Three-index conditions on a few orbitals: BeSiH₃ with Si–H at 1.8 Å, (7e, 7o)

The model geometry is C3v, with these bond lengths in Å: Be–Si 2.23; each Si–H 1.50. Angle: H1–Si–H2 107°. From there Si–H1, Si–H2 and Si–H3 are set to 1.8 Å, the pieces moving rigidly. H is the Coulomb Hamiltonian of 7 electrons in the 7 natural orbitals of a ²A′ CASSCF/cc-pVDZ solution, with 7 inner orbitals (6 a′, 1 a″) kept full. This finite model is defined by its integrals in double precision, and its lower bounds say nothing about the continuum.

Orbitals (Cs labels; main atomic weights):
1 (a′): σ(Si–H); H 1s 46%, Si 3s 26%
2 (a′): σ(Si–H1); Si 3p 41%, H1 1s 39%
3 (a″): σ(Si–H2, Si–H3); H2/H3 1s 58%, Si 3p 41%
4 (a′): on Be; Be 2s 59%, Be 2p 31%
5 (a′): σ*(Si–H); H 1s 52%, Si 3s 27%
6 (a′): σ*(Si–H1); Si 3p 55%, H1 1s 28%
7 (a″): σ*(Si–H2, Si–H3); Si 3p 55%, H2/H3 1s 41%

The determinant Φ with occupations |2221000⟩ and unpaired spins up lies at −305.1817 hartree. E is H's lowest doublet eigenvalue, in millihartree (mEh) from there, and −E will be called the correlation energy. On which orbitals must T1 and T2′ be imposed to mend the DQG lower bound?

Energy bounds are rounded outwards (lower ones down, upper ones up). The gaps and percentages that follow come from the printed numbers.

⟨H⟩ is linear in the one- and two-electron density matrices (the moments), so its minimum under conditions that every state obeys is a lower bound, here certified in interval arithmetic. The minimizing moments are called the optimum. With annihilators a, occupations n = a†a and their total N, ⟨B†B⟩ ≥ 0 for any linear combination B of monomials aa (D), a†a† (Q) or a†a (G). For aaa (T1) or a†aa (T2), the three-electron terms cancel in ⟨B†B + BB†⟩ ≥ 0. T2′ is ⟨B†B + CC†⟩ ≥ 0, where C is of type a†aa and B adds single annihilators to it. With S_z = S = 1/2, the sum rules are ⟨X(N↑ − 4)⟩ = ⟨X(N↓ − 3)⟩ = ⟨XS₊⟩ = 0 for X = 1 or a†a.

Full CI (404 ²A′ functions) gives a state Ψ with the leading weights |2221000⟩ 0.936, |1121110⟩ 0.0095, |1211101⟩ 0.0095, |2021020⟩ 0.0059, |2201002⟩ 0.0059, |2111101⟩ 0.0050 and occupations 1.965, 1.952, 1.952, 1.000, 0.057, 0.037, 0.037. Ψ proves E ≤ −61.7764 and is numerically exact, so a lower bound's gap to that is its own slack. DQG gives E ≥ −64.51 in 1.5 s, a gap of 2.7336 mEh, or 4.4% of the correlation energy.

Restricted to k orbitals, T1 and T2′ are matrices with one row for each operator, or C(2k,3) + 2k C(2k,2) + 2k rows. The DQG optimum, with (uncertified) occupations 1.961, 1.951, 1.951, 1.000, 0.056, 0.040, 0.040, violates them by over 10⁻⁵ on 3 of the 21 pairs, 17 of the 35 triples and 31 of the 35 quadruples of orbitals. An eigenvalue is the least value of a condition's mean square over B with coefficients of norm 1. Each line below adds the conditions on one of the most violated sets to DQG, or on all sets of a size at once, as separate matrices.
orbitals | rows | lowest eigenvalue | E ≥ | DQG gap closed
{5,6} | 32 | −0.00069 | −64.51 | 0%
{4,5} | 32 | −0.00036 | −64.50 | 0.4%
{5,6,7} | 116 | −0.0015 | −64.39 | 4.4%
{1,2,6} | 116 | −0.0011 | −64.47 | 1.5%
{3,5,6} | 116 | −0.0010 | −64.49 | 0.7%
{1,2,5,6} | 288 | −0.0035 | −63.95 | 20%
{1,2,3,7} | 288 | −0.0024 | −64.29 | 8.0%
{1,2,3,6} | 288 | −0.0020 | −64.30 | 7.7%
{2,5,6,7} | 288 | −0.0019 | −64.32 | 7.0%
all pairs | 672 | – | −64.50 | 0.4%
all triples | 4060 | – | −64.21 | 11%

Now grow the best of those quadruples, 1 [σ(Si–H)], 2 [σ(Si–H1)], 5 [σ*(Si–H)] and 6 [σ*(Si–H1)], by adding each time the orbital that exposes the lowest eigenvalue. The DQG optimum violates T1 on the set. Take B₁ = a₅↑a₂↓a₁↓ and B₂ = a₆↑a₂↓a₁↓ (braces are anticommutators).
rounded mean of | Ψ | DQG
{B₁†, B₁} = n₁↓n₂↓n₅↑ + (1−n₁↓)(1−n₂↓)(1−n₅↑) = 1 − n₁↓ − n₂↓ − n₅↑ + n₁↓n₂↓ + n₁↓n₅↑ + n₂↓n₅↑ | 0.0098 | 0.0103
{B₂†, B₂} = n₁↓n₂↓n₆↑ + (1−n₁↓)(1−n₂↓)(1−n₆↑) | 0.0030 | 0.0004
{B₁†, B₂} = [n₁↓n₂↓ − (1−n₁↓)(1−n₂↓)]a†₅↑a₆↑ = −(1 − n₁↓ − n₂↓)a†₅↑a₆↑ | 0.0052 | 0.0042
In the last column the cross term's size exceeds the Cauchy–Schwarz limit √(0.0103×0.0004) = 0.0020. For B = B₁ − 2B₂, ⟨B†B + BB†⟩ = 0.0103 + 4×0.0004 − 4×0.0042 = −0.0049, against 0.0010 in Ψ.
The DQG optimum violates T2′ on the set. Take B₁ = a†₆↑a₅↓a₂↓, B₂ = a†₅↑a₆↓a₁↓, B₃ = a†₅↑a₅↓a₁↓ and B₄ = a†₆↑a₆↓a₂↓, with {B₁†, B₂} = {B₃†, B₄} = 0.
rounded mean of | Ψ | DQG
{B₁†, B₁} = n₂↓n₅↓(1−n₆↑) + (1−n₂↓)(1−n₅↓)n₆↑ = n₆↑ + n₂↓n₅↓ − n₂↓n₆↑ − n₅↓n₆↑ | 0.02195 | 0.02281
{B₂†, B₂} = n₁↓(1−n₅↑)n₆↓ + (1−n₁↓)n₅↑(1−n₆↓) | 0.01519 | 0.01477
{B₃†, B₃} = n₁↓(1−n₅↑)n₅↓ + (1−n₁↓)n₅↑(1−n₅↓) | 0.01400 | 0.01263
{B₄†, B₄} = n₂↓(1−n₆↑)n₆↓ + (1−n₂↓)n₆↑(1−n₆↓) | 0.00949 | 0.00857
{B₁†, B₃} = −[n₅↓ + (1−n₅↓)]a†₂↓a†₅↑a₆↑a₁↓ = −a†₂↓a†₅↑a₆↑a₁↓ | 0.00800 | 0.00949
{B₁†, B₄} = [n₂↓(1−n₆↑) − (1−n₂↓)n₆↑]a†₅↓a₆↓ = (n₂↓ − n₆↑)a†₅↓a₆↓ | 0.00900 | 0.00756
{B₂†, B₃} = [n₁↓(1−n₅↑) − (1−n₁↓)n₅↑]a†₆↓a₅↓ = (n₁↓ − n₅↑)a†₆↓a₅↓ | 0.00000 | 0.00000
{B₂†, B₄} = −[n₆↓ + (1−n₆↓)]a†₁↓a†₆↑a₅↑a₂↓ = −a†₁↓a†₆↑a₅↑a₂↓ | 0.00800 | 0.00949
For B = B₁ + 2B₂ − B₃ − 3B₄, the last column gives ⟨B†B + BB†⟩ = 0.02281 + 4×0.01477 + 0.01263 + 9×0.00857 − 2×0.00949 − 6×0.00756 − 4×0.00000 − 12×0.00949 = −0.00657, against 0.01612 in Ψ. With 288 rows on {1,2,5,6} (1.2 s), E ≥ −63.95: 20% of the DQG gap is closed.

Adding orbital 3, 4 or 7 would expose an eigenvalue of −0.0024, −0.0018 or −0.0046, so 7 [σ*(Si–H2, Si–H3)] is next. The previous optimum violates T1 on the enlarged set. Take B₁ = a₇↑a₆↑a₂↓ and B₂ = a₇↑a₅↑a₁↓.
rounded mean of | Ψ | optimum
{B₁†, B₁} = n₂↓n₆↑n₇↑ + (1−n₂↓)(1−n₆↑)(1−n₇↑) = 1 − n₂↓ − n₆↑ − n₇↑ + n₂↓n₆↑ + n₂↓n₇↑ + n₆↑n₇↑ | 0.0097 | 0.0101
{B₂†, B₂} = n₁↓n₅↑n₇↑ + (1−n₁↓)(1−n₅↑)(1−n₇↑) | 0.0045 | 0.0039
{B₁†, B₂} = [n₇↑ + (1−n₇↑)]a†₂↓a†₆↑a₅↑a₁↓ = a†₂↓a†₆↑a₅↑a₁↓ | −0.0063 | −0.0069
In the last column the cross term's size exceeds the Cauchy–Schwarz limit √(0.0101×0.0039) = 0.0063. For B = B₁ + 2B₂, ⟨B†B + BB†⟩ = 0.0101 + 4×0.0039 − 4×0.0069 = −0.0019, against 0.0025 in Ψ.
The previous optimum violates T2′ on the enlarged set. Take B₁ = a†₆↓a₇↑a₅↑, B₂ = a†₇↓a₆↑a₅↑ and B₃ = a†₅↓a₇↑a₅↑.
rounded mean of | Ψ | optimum
{B₁†, B₁} = n₅↑(1−n₆↓)n₇↑ + (1−n₅↑)n₆↓(1−n₇↑) = n₆↓ − n₅↑n₆↓ + n₅↑n₇↑ − n₆↓n₇↑ | 0.0082 | 0.0076
{B₂†, B₂} = n₅↑n₆↑(1−n₇↓) + (1−n₅↑)(1−n₆↑)n₇↓ | 0.0082 | 0.0069
{B₃†, B₃} = n₅↑(1−n₅↓)n₇↑ + (1−n₅↑)n₅↓(1−n₇↑) | 0.0075 | 0.0069
{B₁†, B₂} = −[n₅↑ + (1−n₅↑)]a†₇↑a†₇↓a₆↓a₆↑ = −a†₇↑a†₇↓a₆↓a₆↑ | −0.0033 | −0.0055
{B₁†, B₃} = −[n₅↑n₇↑ − (1−n₅↑)(1−n₇↑)]a†₅↓a₆↓ = (1 − n₅↑ − n₇↑)a†₅↓a₆↓ | −0.0040 | −0.0033
{B₂†, B₃} = [n₅↑ + (1−n₅↑)]a†₅↓a†₆↑a₇↓a₇↑ = a†₅↓a†₆↑a₇↓a₇↑ | −0.0040 | −0.0037
For B = B₁ + B₂ + B₃, the last column gives ⟨B†B + BB†⟩ = 0.0076 + 0.0069 + 0.0069 − 2×0.0055 − 2×0.0033 − 2×0.0037 = −0.0036, against 0.0013 in Ψ. With 580 rows on {1,2,5,6,7} (1.6 s), E ≥ −63.302: 44% of the DQG gap is closed.

Adding orbital 3 or 4 would expose an eigenvalue of −0.0049 or −0.0018, so 3 [σ(Si–H2, Si–H3)] is next. The previous optimum violates T1 on the enlarged set. Take B₁ = a₇↑a₆↑a₃↑ and B₂ = a₆↑a₅↑a₂↑.
rounded mean of | Ψ | optimum
{B₁†, B₁} = n₃↑n₆↑n₇↑ + (1−n₃↑)(1−n₆↑)(1−n₇↑) = 1 − n₃↑ − n₆↑ − n₇↑ + n₃↑n₆↑ + n₃↑n₇↑ + n₆↑n₇↑ | 0.0091 | 0.0080
{B₂†, B₂} = n₂↑n₅↑n₆↑ + (1−n₂↑)(1−n₅↑)(1−n₆↑) | 0.0029 | 0.0021
{B₁†, B₂} = −[n₆↑ + (1−n₆↑)]a†₃↑a†₇↑a₅↑a₂↑ = −a†₃↑a†₇↑a₅↑a₂↑ | 0.0051 | 0.0048
In the last column the cross term's size exceeds the Cauchy–Schwarz limit √(0.0080×0.0021) = 0.0041. For B = B₁ − 2B₂, ⟨B†B + BB†⟩ = 0.0080 + 4×0.0021 − 4×0.0048 = −0.0028, against 0.0003 in Ψ.
The previous optimum violates T2′ on the enlarged set. Take B₁ = a†₃↑a₂↓a₁↓, B₂ = a†₂↑a₃↓a₁↓ and B₃ = a†₂↑a₃↓a₂↓.
rounded mean of | Ψ | optimum
{B₁†, B₁} = n₁↓n₂↓(1−n₃↑) + (1−n₁↓)(1−n₂↓)n₃↑ = n₃↑ + n₁↓n₂↓ − n₁↓n₃↑ − n₂↓n₃↑ | 0.01357 | 0.01325
{B₂†, B₂} = n₁↓(1−n₂↑)n₃↓ + (1−n₁↓)n₂↑(1−n₃↓) | 0.01357 | 0.01219
{B₃†, B₃} = (1−n₂↑)n₂↓n₃↓ + n₂↑(1−n₂↓)(1−n₃↓) | 0.00565 | 0.00536
{B₁†, B₂} = −[n₁↓ + (1−n₁↓)]a†₂↑a†₂↓a₃↓a₃↑ = −a†₂↑a†₂↓a₃↓a₃↑ | −0.00516 | −0.00630
{B₁†, B₃} = −[n₂↓ + (1−n₂↓)]a†₁↓a†₂↑a₃↓a₃↑ = −a†₁↓a†₂↑a₃↓a₃↑ | 0.00461 | 0.00445
{B₂†, B₃} = [(1−n₂↑)n₃↓ − n₂↑(1−n₃↓)]a†₁↓a₂↓ = −(n₂↑ − n₃↓)a†₁↓a₂↓ | 0.00461 | 0.00456
For B = 2B₁ + 2B₂ − 3B₃, the last column gives ⟨B†B + BB†⟩ = 4×0.01325 + 4×0.01219 + 9×0.00536 − 8×0.00630 − 12×0.00445 − 12×0.00456 = −0.00852, against 0.00749 in Ψ. With 1,024 rows on {1,2,3,5,6,7} (2.7 s), E ≥ −62.280: 82% of the DQG gap is closed.

Orbital 4 [on Be] comes last. With 1,652 rows on {1,2,3,4,5,6,7} (9.7 s), E ≥ −61.7947: 99.3% of the DQG gap is closed, and 0.0183 mEh (0.030% of the correlation energy) is left.

Leaving one orbital out loses part of the full gain, from DQG to T1 and T2′ on all orbitals:
orbital | occupation in Ψ | E ≥ | share of the full gain lost
1 [σ(Si–H)] | 1.965 | −63.236 | 53%
2 [σ(Si–H1)] | 1.952 | −63.054 | 46%
3 [σ(Si–H2, Si–H3)] | 1.952 | −62.741 | 35%
4 [on Be] | 1.000 | −62.280 | 18%
5 [σ*(Si–H)] | 0.057 | −63.006 | 45%
6 [σ*(Si–H1)] | 0.037 | −63.295 | 55%
7 [σ*(Si–H2, Si–H3)] | 0.037 | −62.957 | 43%

So 6 of the 7 orbitals, with 62% of the rows, bring 82% of what all 7 gain.